17 particles with the Riesz repulsion 1/r⁹ in a periodic 3D cell

17 identical classical particles lie in a periodic cell of volume 17, which is a 2 : 2 : 1 box. They and their images interact by v(r) = 1/r⁹. Enclose e₀, the least value of the energy per particle e.

Bounds, including those on the frustration, are rounded outwards (lower ones down, upper ones up). Gaps come from the printed bounds.

The edges are 3.24, 3.24, 1.62, and the wave exp(2πik·x) with indices (n₁ n₂ n₃) has k² = q/10.495, where q = n₁² + n₂² + 4n₃². Take Ewald's split v = s + w with s = ∫ exp(−τr²) τ^(7/2) dτ/Γ(9/2) over τ > π, and let a hat denote the Fourier transform. Then e = b + ½ Σ s(r) + ½ Σ m ŵ(k). The first sum is over a particle's partners and images, averaged over particles, and the second over k ≠ 0, with m = |Σ exp(2πik·x)|²/289. The constant is b = [ŵ(0) − w(0)]/2 = 0.82463. Both sums are nonnegative, so e₀ ≥ 0.82.

A Bravais lattice fits if its reciprocal basis has integer indices with determinant ±17. The best found are:
basis | q | first three r (partners) | ½ Σ s | ½ Σ m ŵ | e, at most
(3 −1 0) (2 2 −1) (0 3 1) | 10, 12, 13 | 0.972 (2), 1.048 (2), 1.175 (2) | 1.7306 | 0.2662 | 2.8215
(1 2 −1) (0 3 1) (3 −2 0) | 9, 13, 13 | 1.013 (2), 1.026 (2), 1.065 (2) | 1.78467 | 0.28969 | 2.899
(2 −1 1) (2 2 −1) (1 3 1) | 9, 12, 14 | 0.972 (2), 1.031 (2), 1.115 (2) | 1.882 | 0.289 | 2.996
(1 2 −1) (2 −3 0) (2 2 1) | 9, 13, 12 | 0.958 (2), 0.972 (2), 1.175 (2) | 2.320 | 0.305 | 3.45
The best of 304 numerical descents is lower by 0.3869. A particle's nearest partners average 5.88 at 1.05–1.10, 1.88 at 1.11–1.12, 0.47 at 1.13, 2.35 at 1.16 and 0.82 at 1.18–1.20, and its verified energy gives e₀ ≤ 2.4346.

Following Delsarte and Yudin, move a function g(x) = Σ g_k cos(2πk·x)/17 from the first sum to the second. Both stay nonnegative if g lies below s summed over images and g_k ≥ −ŵ(k), and the bound rises by [g₀ − g(0)]/2. Linear programs find g, and Taylor bounds on boxes prove the inequality. Gaps are relative to the 1.61 between b and the upper bound. Unused waves have g_k = 0, so their ½ Σ m ŵ is dropped, which is listed for the best trial on the same scale. The relaxed (dual) optimum can give an unused wave an impossible m ≤ −0.002, and the first with k² < 5.5 is named.
q up to | waves | lower bound | gap | dropped | violated | seconds
2 | 8 | 0.90 | 95% | 16% | m(0 0 1) = −0.88 | 0.2
6 | 38 | 1.733 | 44% | 14% | m(2 2 0) = −0.47 | 0.3
12 | 86 | 1.962 | 29% | 12% | m(4 0 0) = −0.20 | 0.3
25 | 276 | 2.181 | 16% | under 0.1% | m(4 3 1) = −0.17 | 0.7
38 | 494 | 2.212 | 14% | under 0.1% | m(2 1 3) = −0.0039 | 1.7
50 | 758 | 2.2171 | 14% | under 0.1% | m(4 0 3) = −0.023 | 2.0
So 2.2171 ≤ e₀ ≤ 2.4346.

Some waves of the best certificate, with m averaged over those related by symmetry (uncertified; 0 means zero within the solvers' tolerance):
indices | number | q | k | ŵ | ŵ + g_k | m, relaxed | m, trial
(1 0 0) | 4 | 1 | 0.309 | 3.22 | 9.19 | 0 | 0.0013
(1 1 0) | 4 | 2 | 0.437 | 2.15 | 6.37 | 0 | 0.00080
(0 0 1) | 2 | 4 | 0.617 | 0.995 | 2.74 | 0 | 0.0035
(1 1 1) | 8 | 6 | 0.756 | 0.475 | 1.08 | 0 | 0.0021
(2 0 1) | 8 | 8 | 0.873 | 0.232 | 0.344 | 0 | 0.011
(2 2 0) | 4 | 8 | 0.873 | 0.232 | 0.472 | 0 | 0.0055
(2 1 1) | 16 | 9 | 0.926 | 0.163 | 0.190 | 0 | 0.0077
(3 0 0) | 4 | 9 | 0.926 | 0.163 | 0.278 | 0 | 0.00074
(3 1 0) | 8 | 10 | 0.976 | 0.115 | 0.13 | 0 | 0.0054
(2 2 1) | 8 | 12 | 1.069 | 0.0574 | 0 | 0.44 | 0.013
(3 0 1) | 8 | 13 | 1.113 | 0.0407 | 0 | 0.31 | 0.87
(3 2 0) | 8 | 13 | 1.113 | 0.0407 | 0 | 0.10 | 0.068
(3 1 1) | 16 | 14 | 1.155 | 0.0290 | 0 | 0.14 | 0.054
(0 0 2) | 2 | 16 | 1.235 | 0.0147 | 0 | 0.76 | 1
(4 0 0) | 4 | 16 | 1.235 | 0.0147 | 0 | 0.36 | 0.00070
(1 0 2) | 8 | 17 | 1.273 | 0.0105 | 0 | 0.015 | 0.0013
(3 2 1) | 16 | 17 | 1.273 | 0.0105 | 0.017 | 0 | 0.0067
(4 1 0) | 8 | 17 | 1.273 | 0.0105 | 0 | 0.019 | 0.0013
(1 1 2) | 8 | 18 | 1.310 | 0.00753 | 0 | 0.066 | 0.00080
(3 3 0) | 4 | 18 | 1.310 | 0.00753 | 0 | 0.17 | 0.76
Over all waves, and from unrounded values, the trial's ½ Σ (ŵ + g_k) m is 73% of the gap, with 11% from (1 0 0), and its pairs' s − g is the rest.

The infinite fcc crystal has e = 2.2084. This cell provably frustrates it, by between 0.0087 and 0.23 per particle.